Stark shift of methyl cyanoformate at 30 kV/cm

Treat methyl cyanoformate (SMILES COC(=O)C#N), with the dihedral O–C–O–C near 0°, as a rigid rotor with principal axes a, b and c, ignoring nuclear spin and any torsion or inversion (whose tunnelling can average away a component of a real dipole). Its calculated dipole (B3LYP/def2-SVPD) is 4.09 D along the a axis and 1.04 D along the b axis. With no angular momentum about the field, a state is a function of the field's direction n = (x, y, z) in the frame (a, b, c). In GHz, with its rounded rotational constants, a coupling of 0.5034 per D·kV/cm and L = −i n×∇ on the unit sphere,

H = 9.53 L_x² + 2.45 L_y² + 1.97 L_z² − 61.8x − 15.7y.

Bound its lowest eigenvalue E, and how well 30 kV/cm orients the dipole. All claims are about this model, not about experiment.

Bounds, including derived ones and any figure marked "at least", are rounded outwards (lower ones down, upper ones up), and the field term's minimum is rounded down. Gaps and percentages come from the printed bounds.

The field term alone gives E ≥ −63.7631. To use the kinetic energy, take Barta's bound E ≥ min Hψ/ψ with ψ = exp(k·n). The linear part of this local energy is (4.42k_x − 61.8)x + (11.5k_y − 15.7)y, when k_z = 0, and the rest is −9.53(n×k)_x² − 2.45(n×k)_y² − 1.97(n×k)_z². Cancelling the linear part, with k ≈ (14, 1.37, 0), proves E ≥ −497, worse than before. The better choice k = (3.2, 0.57, 0) has

Hψ/ψ ≈ −47.656x − 9.145y − 0.64x² + 7.187xy − 20.173y² − 28.184z².

Add 28.19(x² + y² + z² − 1), which is zero, and complete the squares:

27.55(x + 0.1304y − 0.8649)² + 7.549(y − 0.194)² + 0.005703z² − 49.083.

Done in exact fractions, this gives E ≥ −49.09.

From above, k = (3.64, 0.65, 0) has |⟨n⟩| = coth 2|k| − 1/(2|k|) = 0.8647772, with |k| = 3.697580, and energy (0.8647772/3.697580)(2.21·3.64² + 5.75·0.65² − 61.8·3.64 − 15.7·0.65). Hence E ≤ −47.581.

For a convergent ladder, keep the spherical harmonics up to J, and within the rest replace the field term by its minimum, about −63.7631. That lowers H and leaves only shell J + 1 coupled; higher shells lie above 1.97(J + 2)(J + 3) − 63.7631. At J = 0 the coupled levels solve E = −61.8²/[3(−59.34 − E)] − 15.7²/[3(−52.26 − E)], the rest of shell 1 lies at −51.78, and the bound is the least of all these.

J | lower | Ritz (upper) | gap/|E| | time
0 | −77 | 0 | 162% | 4 ms
1 | −70 | −34 | 76% | 4 ms
2 | −59 | −44 | 31% | 4 ms
3 | −49.6 | −47.0 | 5.5% | 6 ms
4 | −47.73 | −47.54 | 0.40% | 6 ms
5 | −47.6241 | −47.6144 | 0.020% | 7 ms
6 | −47.61984 | −47.61946 | 0.00080% | 9 ms
7 | −47.619701 | −47.619690 | 2.3×10⁻⁵% | 20 ms
8 | −47.619698 | −47.619697 | 2.1×10⁻⁶% | 20 ms

So the exponentials miss E by 3.1% from below and 0.081% from above, and the ladder passes them at J = 4 and J = 5. Second-order perturbation theory, −(61.8²/4.42 + 15.7²/11.5)/3 = −295, is too low by at least 240. Harmonic libration about the field, with quanta 15.85 and 19.16, gives half their sum less 63.7631, or −46.26, too high by at least 1.3. Taken alone, the dipole along a gives [−46.406, −46.405] and the dipole along b gives [−5.4988, −5.4987]; their sum is too low by at least 4.2.

E is concave in the field, and its slope against the relative field is −√(61.8² + 15.7²)⟨cos⟩, for the angle between dipole and field. At 29.7 and 30.3 kV/cm it is at least −47.06974 and −48.1701, against at most −47.61969 midway. So (−47.06974 + 47.61969)/0.01 ≤ √(61.8² + 15.7²)⟨cos⟩ ≤ (−47.61969 + 48.1701)/0.01, and for methyl cyanoformate ⟨cos⟩ lies in [0.86248, 0.86322]. The last Ritz state has ⟨n⟩ = (0.851, 0.154, 0), uncertified, for a dipole along (0.969, 0.246, 0). The next eigenvalue of this H, 4.42 above E without a field, lies in [−25.70435, −25.70433] by the last row's matrices, which is 21.9153 to 21.9154 above it.

Gaps and ratios use the printed bounds unless stated. Intermediate decimals and uncertified values are each rounded from full precision. The comparisons with E use the table's best bounds, which are tighter than the worked exponentials'.